Boundary terms in a cluster bound for the extended Hubbard model on the diamond chain with flux π at n = 1

Spin-½ electrons move on an infinite one-dimensional lattice with sites A, B and C in each cell. Each cell's bonds, with the far end's cell offset in brackets, are A–B, A–C, B–A(1), with t = 1; C–A(1), with t = −1. Coordination numbers are 4 for A, and 2 for B and C.

  H = Σ_bonds [−t T_ij + V q_i q_j] + Σ_sites (U/2) q_i²,

with T_ij = Σ_σ (c†_iσ c_jσ + h.c.) and q_i = n_i − 1. Here V = 1.5 and U = 5. There is n = 1 electron per site, and e is the ground-state energy per site.

Take the cluster A0 B0 C0 A1 B1 C1, with sites numbered 1 to 6 in that order. Sites are named by position, so B1 is site B of cell 1. Which equalities between the means of equivalent operators raise its lower bound on e most, once the weights of H's own terms are optimized?

Bounds are rounded outwards (lower ones down, upper ones up), and a tiny safety margin can shift even round values. Gaps and percentages come from the printed numbers.

Averaging a ground state over the lattice's symmetries keeps its energy and gives equivalent terms equal means. The equivalent sites are B ~ C. Symmetries may change signs of c, so within a type a hopping on a bond of opposite t counts with a minus sign. So if a cluster operator h has the same total coefficient, for each type of term, as one cell of H, then 3e = ⟨h⟩, which is at least the lowest level λ of h over all sectors of particle number and Sᶻ. Particle–hole symmetry makes a chemical potential unnecessary. A cluster's means refer to the lowest state of h, or to a mixture if there are several. The cluster has the bonds 12 13 24 34 45 46. Equal weights give
  h = −(2/3)(T_12 + T_13 + T_24 + T_45 + T_46) + (2/3) T_34 + 1.25(q_1² + q_2² + q_3² + q_4² + q_5² + q_6²) + (q_1 q_2 + q_1 q_3 + q_2 q_4 + q_3 q_4 + q_4 q_5 + q_4 q_6),
and e ≥ −1.0054. The largest sector has 400 states. Some of the means that should agree are (uncertified)
  q_1² 0.373, q_4² 0.415;
  q_2² 0.343, q_3² 0.343, q_5² 0.102, q_6² 0.102;
  T_12 1.311, T_13 1.311, T_24 1.073, −T_34 1.073, T_45 0.771, T_46 0.771;
  q_1 q_2 −0.213, q_1 q_3 −0.213, q_2 q_4 −0.167, q_3 q_4 −0.167, q_4 q_5 −0.073, q_4 q_6 −0.073.
The optimized weights round to
  h = −0.21 T_12 − 0.21 T_13 − 1.08 T_24 + 1.08 T_34 − 1.42(T_45 + T_46)/2 − 0.18 q_1² + 2.68 q_4² + 2.39 q_2² + 2.39 q_3² + 0.22(q_5² + q_6²)/2 + 0.75 q_1 q_2 + 0.75 q_1 q_3 + 1.29 q_2 q_4 + 1.3 q_3 q_4 + 1.91(q_4 q_5 + q_4 q_6)/2.
With 0, 1, 2, … electrons the lowest levels are about 13.50, 5.52, 0.71, −1.82, −2.329, −2.365, −2.374, −2.365, −2.329, −1.82, 0.71, 5.52, 13.50. The proved minimum gives e ≥ −2.3738/3 ≥ −0.7913. A separate certificate, not shown, has less rounded coefficients, and its own minimum over all particle numbers gives −0.7909.

Upper bounds come from trial states. Uncorrelated sites, filled at random so as to minimize just the on-site terms, have energy 0. A Hartree–Fock state (local spins up to 0.38, a net spin of 0.17 per site) gives e ≤ −0.6652. Matrix-product states of bond dimension 16 and 40 give e ≤ −0.7376 and −0.7380, the last with Sᶻ = 1/2 per cell. A gap is the distance from a lower bound to −0.7380, relative to the energy 0.7380 gained over the uncorrelated sites.

If operators F and G are equivalent in the lattice, a multiple of F − G may be added to h, and the best one forces ⟨F⟩ = ⟨G⟩. The sign changes can also make a mean vanish. Such operators are left out here, although forcing them to zero may gain more than any of these relations. We write S_i for the spin at i, Y_ij = Σ_σ (c†_iσ c_jσ + h.c.)(n_i,−σ − n_j,−σ)², S_ij = ½ c†_i σ c_j + h.c. (σ being the Pauli matrices) and R_kij = c†_k↑ c†_k↓ (c_i↓ c_j↑ + c_j↓ c_i↑) + h.c. For the five types of operator whose means disagree most, among simple ones on up to three orbitals, imposing just the most violated relation gives
  S_4·S_6 − S_1·S_2, with mean 0.138: e ≥ −0.7778;
  Y_12 − Y_45, with mean 0.098: e ≥ −0.7816;
  −S_4·S_23 − S_4·S_56, with mean 0.056: e ≥ −0.7873;
  S_5·S_6 − S_2·S_3, with mean 0.047: e ≥ −0.7889;
  q_4² S_5·S_6 − q_1² S_2·S_3, with mean 0.045: e ≥ −0.7835.
Each step below makes such trials and keeps the best, reoptimizing all coefficients. An arrow is a translation, and ~ another symmetry.
step | F | G | their sites | ⟨F⟩, ⟨G⟩ before | both after | lower bound | its rise as a share of the starting gap
1 | S_4·S_6 | S_1·S_2 | A1 C1 ~ A0 B0 | −0.152, −0.290 | −0.198 | −0.7778 | 25%
2 | S_4·S_5 | S_1·S_3 | A1 B1 ~ A0 C0 | −0.161, −0.325 | −0.195 | −0.7669 | 21%
3 | q_4² S_5·S_6 | q_1² S_2·S_3 | A1 B1 C1 → A0 B0 C0 | 0.038, −0.047 | 0.010 | −0.7575 | 18%
4 | −S_6·S_23 | S_3·S_56 | C1 B0 C0 ~ C0 B1 C1 | 0.003, −0.037 | −0.003 | −0.7558 | 3.2%
5 | −S_5·S_23 | S_2·S_56 | B1 B0 C0 ~ B0 B1 C1 | 0.011, −0.044 | −0.006 | −0.7537 | 4.0%
6 | Y_12 | Y_45 | A0 B0 → A1 B1 | 0.703, 0.671 | 0.684 | −0.7527 | 1.9%
7 | Y_13 | Y_46 | A0 C0 → A1 C1 | 0.703, 0.667 | 0.684 | −0.7515 | 2.3%
8 | R_123 | R_456 | A0 B0 C0 → A1 B1 C1 | 0.201, 0.156 | 0.162 | −0.7507 | 1.5%
9 | S_5·S_6 | S_2·S_3 | B1 C1 → B0 C0 | 0.103, 0.069 | 0.096 | −0.7501 | 1.1%
10 | q_5² q_6² | q_2² q_3² | B1 C1 → B0 C0 | 0.062, 0.042 | 0.043 | −0.7496 | 0.9%
11 | q_2² T_13 | q_5² T_46 | B0 A0 C0 → B1 A1 C1 | 0.179, 0.170 | 0.177 | −0.7496 | 0%
12 | −q_6² T_15 | q_5² T_16 | C1 A0 B1 ~ B1 A0 C1 | 0.092, 0.076 | 0.003 | −0.7496 | 0%

At step 3 the largest mismatch, 0.092 between S_5·S_6 and S_2·S_3, would have gained 0.0050, against 0.0094 for the one kept.

Optimizing the weights of H's terms imposes 14 relations and gives −0.7909. Whole families, with P_ij = c†_i↑ c†_i↓ c_j↓ c_j↑ + h.c. and X_ij = Σ_σ (c†_iσ c_jσ + h.c.)(n_i,−σ − ½), add to that:
family | more relations | lower bound | share of that gap closed
+ S_i·S_j | 9 | −0.7619 | 55%
+ q_k² S_i·S_j | 38 | −0.7639 | 51%
+ Y_ij | 6 | −0.7725 | 35%
+ q_k² T_ij | 21 | −0.7829 | 15%
+ q_k T_ij | 17 | −0.7849 | 11%
+ S_k·S_ij | 17 | −0.7852 | 11%
+ R_kij | 17 | −0.7855 | 10%
+ P_ij | 9 | −0.7857 | 10%
+ q_i² q_j² | 9 | −0.7870 | 7.4%
+ X_ij | 6 | −0.7879 | 5.7%
+ q_i q_j | 4 | −0.7885 | 4.5%
+ the families on up to two orbitals together | 44 | −0.7553 | 67%
The first eight families' largest mismatches at the optimized weights are S_4·S_5 −0.152 against S_1·S_2 −0.290; q_4² S_5·S_6 0.038 against q_1² S_2·S_3 −0.007; Y_12 0.740 against Y_45 0.642; q_2² T_13 0.177 against q_5² T_46 0.137; q_5 T_36 0.029 against −q_3 T_25 −0.001; −S_4·S_23 −0.160 against S_4·S_56 −0.216; R_123 0.201 against R_456 0.169; P_23 −0.003 against P_56 −0.032.
The family T_ij, with one relation, gains next to nothing alone and has no row.

Result: −0.7496 ≤ e ≤ −0.7380, a gap of 1.6%. The lower bound comes from step 12, by a separate certificate that is not shown. The best mean-field energy found, −0.6652, is too high by 0.0728 to 0.0844.